Delsarte–Yudin and Cohn–Woo three-point bounds for 21 particles on the sphere S² with the long-range repulsion −r^(3/2)

N = 21 classical particles lie on the unit sphere in ℝ³, and r is the chord between two. The energy E sums −r^(3/2) over all 210 pairs, and E₀ is its minimum.

Bounds are rounded outwards (lower ones down, upper ones up). The percentages that pairs and triples leave or close come from the printed bounds.

With t = x·y = 1 − r²/2, a pair has f(t) = −(2 − 2t)^(3/4). The zonal polynomials of S² are P₁ = t, P₂ = (3t² − 1)/2, P₃ = (5t³ − 3t)/2, P₄ = (35t⁴ − 30t² + 3)/8, P₅ = (63t⁵ − 70t³ + 15t)/8, P₆ = (231t⁶ − 315t⁴ + 105t² − 5)/16, P₇ = (429t⁷ − 693t⁵ + 315t³ − 35t)/16, … By the addition theorem, each structure factor S_k = 1 + (2/21) Σ_pairs P_k(t) is a sum of squares. For h = Σ c_k P_k,
E = 220.5 c₀ − 10.5 h(1) + Σ_pairs (f − h) + 10.5 Σ_(k≥1) c_k S_k,
so E₀ ≥ 220.5 c₀ − 10.5 h(1) if h ≤ f and c₁, c₂, … ≥ 0.

Where should h touch f? The uniform moments are ⟨t^j⟩ = 0, 1/3, 0, 1/5, 0, 1/7, 0, 1/9, … If S₁ to S_m vanished, a particle's 20 partners would have Σ t^j = 21⟨t^j⟩ − 1 = −1, 6, −1, 16/5, −1, 2, −1, 4/3, … up to j = m. Rule m, the Gauss or Radau quadrature for these sums, puts w partners at each root t of a polynomial. As f's derivatives are nonnegative, its Hermite interpolant there is an h ≤ f. Each has c_k ≥ 0, and proves E₀ ≥ 10.5 Σ w f. The last column is the rule's own 1 + Σ w P_(m+1)(t), which no real configuration can make negative. All entries are calculated from the unrounded t and w.
m | polynomial | t (w) | f(t) | lower bound | S_(m+1)
1 | 20t + 1 | −1/20 (20) | −1.744 | −366.4 | −8.9
2 | (t + 1)(19t − 5) | −1 (4.96), 5/19 (15.04) | −2.828, −1.338 | −358.51 | −9.2
3 | 17t² + 2t − 5 | −0.604 (9.84), 0.487 (10.16) | −2.397, −1.020 | −356.480 | −5.8
4 | (t + 1)(25t² − 6t − 5) | −1 (2.15), −0.343 (9.99), 0.583 (7.86) | −2.828, −2.098, −0.8727 | −356.034 | −5.3
5 | 20t³ + 5t² − 10t − 1 | −0.798 (5.23), −0.097 (8.55), 0.645 (6.21) | −2.611, −1.803, −0.7732 | −355.8754 | −2.9
6 | (t + 1)(105t³ − 5t² − 45t + 1) | −1 (1.09), −0.642 (5.88), 0.022 (7.48), 0.668 (5.55) | −2.828, −2.440, −1.654, −0.7357 | −355.8419 | −0.82
7 | 175t⁴ + 140t³ − 90t² − 60t + 3 | −0.938 (1.9), −0.580 (5.53), 0.047 (7.13), 0.671 (5.45) | −2.762, −2.370, −1.622, −0.7305 | −355.8389 | 4.9
At m = 8, the rule has a root outside (−1, 1). Rule 7 has S₉ = 4.2, S₁₀ = −3.0, S₁₁ = 0.75, S₁₂ = 0.45, S₁₃ = 0.55. Imposing S_k ≥ 0 up to k = 24 gives −355.83764.

For an explicit h of degree 7, round the nodes to −0.95, −0.95, −0.6, −0.6, 0.05, 0.05, 0.65, 0.65 (doubled where h is tangent). Calculated unrounded and shown to 6 decimals, f's divided differences are
order 0: −2.775227, −2.775227, −2.392558, −2.392558, −1.618323, −1.618323, −0.765286, −0.765286
order 1: 1.067395, 1.093339, 1.121512, 1.191131, 1.277623, 1.421729, 1.639898
order 2: 0.074126, 0.080494, 0.107107, 0.133065, 0.240176, 0.363614
order 3: 0.018194, 0.026613, 0.039937, 0.085688, 0.205731
order 4: 0.008419, 0.013324, 0.036601, 0.096034
order 5: 0.004905, 0.014549, 0.047546
order 6: 0.006027, 0.020623
order 7: 0.009123
h = −2.775227 + 1.067395(t + 0.95) + 0.074126(t + 0.95)² + 0.018194(t + 0.95)²(t + 0.6) + 0.008419(t + 0.95)²(t + 0.6)² + 0.004905(t + 0.95)²(t + 0.6)²(t − 0.05) + 0.006027(t + 0.95)²(t + 0.6)²(t − 0.05)² + 0.009123(t + 0.95)²(t + 0.6)²(t − 0.05)²(t − 0.65)
= −1.681795 + 1.261436t + 0.156992t² + 0.062479t³ + 0.036653t⁴ + 0.034709t⁵ + 0.027465t⁶ + 0.009123t⁷
= −1.61821 + 1.31684 P₁ + 0.138685 P₂ + 0.044288 P₃ + 0.016938 P₄ + 0.006279 P₅ + 0.001902 P₆ + 0.00034 P₇.
Here f − h = (t + 0.95)²(t + 0.6)²(t − 0.05)²(t − 0.65)² f⁽⁸⁾(ξ)/40320 ≥ 0, h(1) = −0.092938 and E₀ ≥ −355.840.

Could real particles follow rule 7? Call its shells A, B, C, D. The polynomials ℓ_a = Σ ℓ_ak P_k that are 1 on shell a and 0 on the others are 0.0488 − 0.3794 P₁ + 0.1621 P₂ − 0.7063 P₃, 0.3664 − 0.149 P₁ + 0.5222 P₂ + 1.4257 P₃, 0.2149 − 0.3255 P₁ − 1.4649 P₂ − 1.0378 P₃, 0.37 + 0.8539 P₁ + 0.7806 P₂ + 0.3184 P₃. Sums of their products would be uniform averages, so a pair in shell c, at t, would carry 21 Σ ℓ_ak ℓ_bk P_k(t)/n_k − ℓ_a(1)δ_bc − ℓ_b(1)δ_ac triangles with the other sides a and b, where n_k = 1, 3, 5, 7 counts harmonics. The table uses the unrounded t and ℓ, and takes each triangle on one of its sides.
ab on c | Gram determinant | count
AA on A | −3.287 | −0.035
AB on A | −2.116 | 0.109
AC on A | −0.678 | −0.235
AD on A | −0.029 | 1.06
BB on A | −1.184 | −0.383
BC on A | −0.167 | 1.611
BD on A | 0.064 | 4.192
CC on A | 0.112 | 5.54
CD on A | −0.391 | 0.21
DD on A | −1.625 | −0.016
BB on B | −0.401 | 0.733
BC on B | 0.356 | 2.358
BD on B | 0.328 | 1.569
CC on B | 0.656 | 1.819
CD on B | 0.174 | 2.396
DD on B | −0.76 | 0.041
CC on C | 0.994 | 1.528
CD on C | 0.548 | 1.71
DD on C | 0.139 | 1.821
DD on D | 0.253 | 2.027
The count is negative for AA on A, AC on A, BB on A and DD on A. The count is positive, although a negative determinant forbids the triangle, for AB on A, AD on A, BC on A, CD on A, BB on B and DD on B.

For three distinct particles x, y, z let u = x·y, v = x·z, p = y·z − uv and q = (1 − u²)(1 − v²). The zonal polynomials of the azimuths about x become Q₀ = 1, Q₁ = p, Q₂ = 2p² − q, Q₃ = 4p³ − 3pq, Q₄ = 8p⁴ − 8p²q + q², Q₅ = 16p⁵ − 20p³q + 5pq², … Averaged over triples, M_k[i, j] = 19⟨u^i v^j Q_k⟩ + ⟨u^(i+j) (1 − u²)^k⟩ is positive semidefinite, by the same addition theorem, and the Gram determinant requires q ≥ p². A semidefinite program adds this up to total degree D, and interval arithmetic verifies its bound.
D | moments | nearest shells t (w) with w > 0.06, uncertified | lower bound | seconds
14 | 146 | …, −0.25 (0.3), −0.06 (4), 0.14 (3.4), 0.65 (1.5), 0.68 (3.8) | −355.83685 | 3.9
16 | 203 | …, −0.1 (3.4), 0.12 (4.1), 0.44 (0.3), 0.65 (3), 0.7 (2.3) | −355.83458 | 11

The best of 1000 numerical descents has, numerically, the point group C2v, 9 kinds of site and the Delaunay coordinations 4 (×1), 5 (×10), 6 (×10), with t from −0.999 to 0.717. Its verified energy gives −355.83458 ≤ E₀ ≤ −355.82828. Random positions average −339.41, so the correlation energy (the amount that the upper bound saves) is 16.42. Pairs alone leave 0.057% of the correlation energy. Triples close 8.4% of that at D = 14 and 32.7% at D = 16, leaving 0.038%.

At D = 16 the gain over pairs (uncertified) falls to 22% without M₁, 54% without M₂, 55% without M₃, 85% without M₄ and 84% without M₅. It stays above 95% without any one of q ≥ p² and M₀. These tests don't cover the other constraints. S₁ to S₁₀ are 0, 0, 0, 0, 0.00031, 0.012, 0.27, 5.3, 1.3, 0.30 in the relaxed optimum (where 0 means under 10⁻⁴) and 1.1×10⁻¹⁰, 1.7×10⁻⁶, 8.7×10⁻⁶, 0.010, 0.012, 0.0050, 0.63, 4.9, 0.70, 0.87 in the trial. On the trial, the certificate's slack comes from penalized triangles (57%), M₄ (11%), M₂ (9%), M₀ (7%), M₃ (6%) and smaller terms (10%). No pair's slack can exceed the gap, so interval bounds on it show that a ground state has every r ≥ 0.27.